Is there a gap in a qubit chain with the move 011 ↔ 110?

Each site of an infinite chain has the states |0⟩, |1⟩, and H = Σhᵢ, where hᵢ acts on 3 consecutive sites as P₁ + (1/2)P₂, with orthogonal projectors on
P₁: |011⟩ − 2|110⟩
P₂: the span of |100⟩, |101⟩
Bound Δ, the infimum of the positive spectrum over all finite defects and domain walls between zero-energy states.

All bounds are rounded outwards (lower ones down, upper ones up). The percentage width comes from the printed bounds, as does the percentage after “at least”, which is rounded down.

The moves conserve the count N(1). Up to period 3, the repeating patterns on which no term acts are 0 and 1.

Upper bounds. H maps a finite defect in such patterns only to other shapes and positions of it, and any positive level among these is at least Δ (z is the Bloch phase per step, tried at ±1). A search of hundreds of defects for low levels gave these examples:
- …111 0 111… only hops, in steps of 2. On it 10H = 15 − 4z − 4z⁻¹. At z = 1 this is 7/10.
- …000 1 000… cannot move. On it H = 1/2.
- …000 111… reaches more than 1000 shapes. Keeping 3, 10, 40, 200, 1000 of them, always adding the narrowest neighbour (widths up to 4, 7, 10, 13, 17), and minimizing ⟨H²⟩/⟨H⟩, which ignores zero modes, gives Δ ≤ 0.209, 0.0885, 0.08454, 0.084432, 0.0844289.

On 4 sites, h₁+h₂ splits the strings on which it acts into connected classes:
0011 0110 1100: [[2,−4,0], [−4,10,−4], [0,−4,13]]/10, characteristic polynomial 50x³ − 125x² + 72x − 1, eigenvalues 0.0142, 0.869, 1.62
0100 (and 4 more with this spectrum): 1/2
0111 1101: [[2,−4], [−4,13]]/10, characteristic polynomial 10x² − 15x + 1, eigenvalues (15 − √185)/20, (15 + √185)/20
1011 1110: [[7,−4], [−4,8]]/10, characteristic polynomial 10x² − 15x + 4, eigenvalues (15 − √65)/20, (15 + √65)/20

On 5 sites, h₁+h₂+h₃ has these classes:
00011 00110 01100 11000: [[2,−4,0,0], [−4,10,−4,0], [0,−4,15,−4], [0,0,−4,13]]/10, characteristic polynomial 100x⁴ − 400x³ + 503x² − 202x + 3, eigenvalues 0.0154, 0.813, 1.23, 1.94
00100 (and 7 more with this spectrum): 1/2
00111 01101 11001: [[2,−4,0], [−4,15,−4], [0,−4,13]]/10, characteristic polynomial 100x³ − 300x² + 219x − 15, eigenvalues 0.0763, 1.05, 1.87
01011 01110 11010: [[7,−4,0], [−4,10,−4], [0,−4,13]]/10, characteristic polynomial (x − 1)(100x² − 200x + 59), eigenvalues (10 − √41)/10, 1, (10 + √41)/10
01111 11011 11110: [[2,−4,0], [−4,15,−4], [0,−4,8]]/10, characteristic polynomial 50x³ − 125x² + 67x − 4, eigenvalues 0.0681, 0.664, 1.77
10011 10110 11100: [[7,−4,0], [−4,15,−4], [0,−4,13]]/10, eigenvalues 1/2, 11/10, 19/10
10100 (and 1 more with this spectrum): 1
10111 11101: [[7,−4], [−4,13]]/10, eigenvalues 1/2, 3/2

Lower bounds. Let εₘ be the least nonzero level of m consecutive terms with open ends. Terms more than 2 apart commute, so their products are ≥ 0, and ‖h‖ ≤ 1. Squaring the block and adding its translates, as Knabe did, then gives Δ ≥ (mεₘ − 2²)/(m − 2), which no length below makes positive. More flexibly, a semidefinite program makes Σᵢⱼhᵢhⱼ/(m − |i − j|) − γΣhᵢ/m + Y⊗1 − 1⊗Y ≥ 0 on the block, where Y acts on the excited states of m − 1 terms, within each class of strings that they connect. Over all translates Y cancels and only distant products are missing, so H² ≥ γH and Δ ≥ γ.
m | largest matrix | εₘ ≥ | in the class of | unknowns in Y | γ | seconds
3 | 4 | 0.0154 | 00011 | 17 | 0.0713 | 0.07
4 | 6 | 0.0155 | 000011 | 47 | 0.0787 | 0.1
5 | 10 | 0.0155 | 0000011 | 124 | 0.0831 | 0.3
6 | 15 | 0.0155 | 00000011 | 327 | 0.08394 | 0.6
7 | 21 | 0.0155 | 000000011 | 874 | 0.08431 | 1
8 | 35 | 0.0155 | 0000000011 | 2375 | 0.084387 | 4
9 | 56 | 0.0155 | 00000000011 | 6554 | 0.0844194 | 44

What mattered at m = 7. Each version of that inequality is limited by a worst block state (uncertified), whose products at distance 0, 1, … add up to about the best γ, in units of its energy. With Y = 0 it has ≈0, ≈0, ≈0, <1, 3, 45, 52% of its energy on successive terms, whereas Y forces equal shares.
version | % of its energy in the leading parts of h | products by distance | γ
Y = 0 | P₁: 52, P₂: 48 | 0.759, −0.955, 0.109, ≈0, ≈0, ≈0, ≈0 | none
no products beyond distance 2 | P₂: 55, P₁: 45 | 0.7271, −0.6462, −0.0074 | 0.0734
full | P₂: 54, P₁: 46 | 0.7301, −0.6449, −0.0111, 0.0057, 0.0034, 0.0008, 0.0003 | 0.08431

So 0.0844194 ≤ Δ ≤ 0.0844289, a width of 0.011% of the upper bound. The level ε₉ ≤ 0.0156, with ≈0, ≈0, ≈0, ≈0, ≈0, <1, 4, 42, 54% of its energy on successive terms, lies at least 81% below Δ: the ends put it inside the bulk gap.